Seven strictly correlated electrons in a row of four model atoms

On a continuous line, the density ρ is a sum of normalized peaks, with weights 2 for exp(−|x|), 1 for exp(−3|x − 4|), 2 for exp(−2|x − 7|) and 2 for exp(−|x − 11|). Pairs at distance d repel with w = 1/(d + 1). V is the least mean repulsion of any plan, a joint distribution of the seven positions with density ρ.

Bounds on the repulsion are rounded outwards (lower ones down, upper ones up). Gaps come from the printed numbers.

Let N(x) be the mean number to the left of x. For falling, convex w, Seidl's plan is optimal (Colombo, De Pascale and Di Marino): draw t uniformly from (0, 1), and put the electrons where N(x) = t, t + 1, t + 2, t + 3, t + 4, t + 5 and t + 6. It keeps the count in every interval as steady as whole numbers allow. Here the electrons' territories meet at x = 0.00, 3.17, 5.09, 6.99, 8.33 and 11.00.

To bound its energy, cut t into K equal slices. Since w is convex, a pair's mean repulsion in a slice is at least w at its mean distance (Jensen), and at most the chord of w there, drawn across all distances that the positions' ranges allow (w at the least, if they are unbounded). For K = 5, with the chords from unrounded positions:
t | ranges of the positions | mean positions | repulsion ≥ | ≤
0 to 0.2 | −∞ to −1.61, 0.00 to 0.22, 3.17 to 3.73, 5.09 to 6.18, 6.99 to 7.10, 8.33 to 9.43, 11.00 to 11.22 | −2.609, 0.107, 3.515, 5.774, 7.044, 8.892, 11.108 | 3.947 | 4.251
0.2 to 0.4 | −1.61 to −0.92, 0.22 to 0.51, 3.73 to 3.94, 6.18 to 6.53, 7.10 to 7.24, 9.43 to 10.09, 11.22 to 11.51 | −1.22, 0.36, 3.84, 6.38, 7.17, 9.79, 11.36 | 4.190 | 4.241
0.4 to 0.6 | −0.92 to −0.51, 0.51 to 0.92, 3.94 to 4.09, 6.53 to 6.73, 7.24 to 7.43, 10.09 to 10.49, 11.51 to 11.92 | −0.6999, 0.6998, 4.0109, 6.6386, 7.3254, 10.3031, 11.7001 | 4.251 | 4.291
0.6 to 0.8 | −0.51 to −0.22, 0.92 to 1.61, 4.09 to 4.32, 6.73 to 6.88, 7.43 to 7.72, 10.49 to 10.78, 11.92 to 12.61 | −0.360, 1.222, 4.189, 6.810, 7.559, 10.641, 12.223 | 4.171 | 4.220
0.8 to 1 | −0.22 to 0.00, 1.61 to 3.17, 4.32 to 5.09, 6.88 to 6.99, 7.72 to 8.33, 10.78 to 11.00, 12.61 to ∞ | −0.1074, 2.3283, 4.5928, 6.9372, 7.9804, 10.8931, 13.6095 | 3.933 | 4.250

Averaging over the slices, with the last upper bound standing for V in gap/V:
K | V ≥ | V ≤ | gap/V | time
1 | 4.05 | 6.84 | 68% | 0.02 s
2 | 4.06 | 4.79 | 18% | 0.03 s
5 | 4.0984 | 4.2506 | 3.7% | 0.06 s
20 | 4.1107 | 4.1267 | 0.39% | 0.3 s
100 | 4.11208 | 4.11364 | 0.038% | 1 s
500 | 4.112211 | 4.112406 | 0.0047% | 6 s

The dual certificate is the Kantorovich potential u, whose slope at x is the leftward force from the other electrons when one is at x. With u(−∞) = 0, uncertified and from unrounded positions:
x | ρ | N(x) | the others | u′ | u
−4.5 | 0.011 | 0.011 | 0.0, 3.2, 5.2, 7.0, 8.4, 11.0 | 0.07 | 0.60
−3 | 0.050 | 0.050 | 0.1, 3.4, 5.5, 7.0, 8.6, 11.1 | 0.11 | 0.74
−1.5 | 0.22 | 0.223 | 0.3, 3.8, 6.2, 7.1, 9.5, 11.3 | 0.19 | 0.95
0 | 1.0 | 1.000 | −10.8, 3.2, 5.1, 7.0, 8.3, 11.0 | 0.11 | 1.28
1.5 | 0.22 | 1.777 | −0.3, 4.3, 6.9, 7.7, 10.7, 12.5 | −0.002 | 1.23
3 | 0.13 | 1.976 | 0.0, 4.9, 7.0, 8.2, 11.0, 14.7 | 0.14 | 1.34
4.5 | 0.36 | 2.886 | −0.1, 2.1, 6.9, 7.9, 10.9, 13.2 | 0.04 | 1.48
6 | 0.28 | 3.138 | −2.0, 0.1, 3.6, 7.1, 9.1, 11.1 | 0.20 | 1.61
7.5 | 0.77 | 4.662 | −0.4, 1.1, 4.1, 6.8, 10.6, 12.1 | −0.33 | 1.73
9 | 0.17 | 5.117 | −2.1, 0.1, 3.6, 5.9, 7.1, 11.1 | −0.11 | 1.41
10.5 | 0.61 | 5.606 | −0.5, 0.9, 4.1, 6.7, 7.4, 11.9 | 0.03 | 1.37
12 | 0.37 | 6.632 | −0.5, 1.0, 4.1, 6.8, 7.5, 10.5 | −0.25 | 1.12
13.5 | 0.082 | 6.918 | −0.1, 2.4, 4.6, 6.9, 8.0, 10.9 | −0.14 | 0.84
15 | 0.018 | 6.982 | 0.0, 3.0, 4.9, 7.0, 8.3, 11.0 | −0.09 | 0.67

Moving the peaks, with their shapes fixed (K = 200):
centres | V ≥ | V ≤
0, 2, 3.5, 5.5 | 6.23753 | 6.23836
0, 3, 5.25, 8.25 | 4.90940 | 4.91010
0, 6, 10.5, 16.5 | 3.23268 | 3.23325
0, 8, 14, 22 | 2.76471 | 2.76533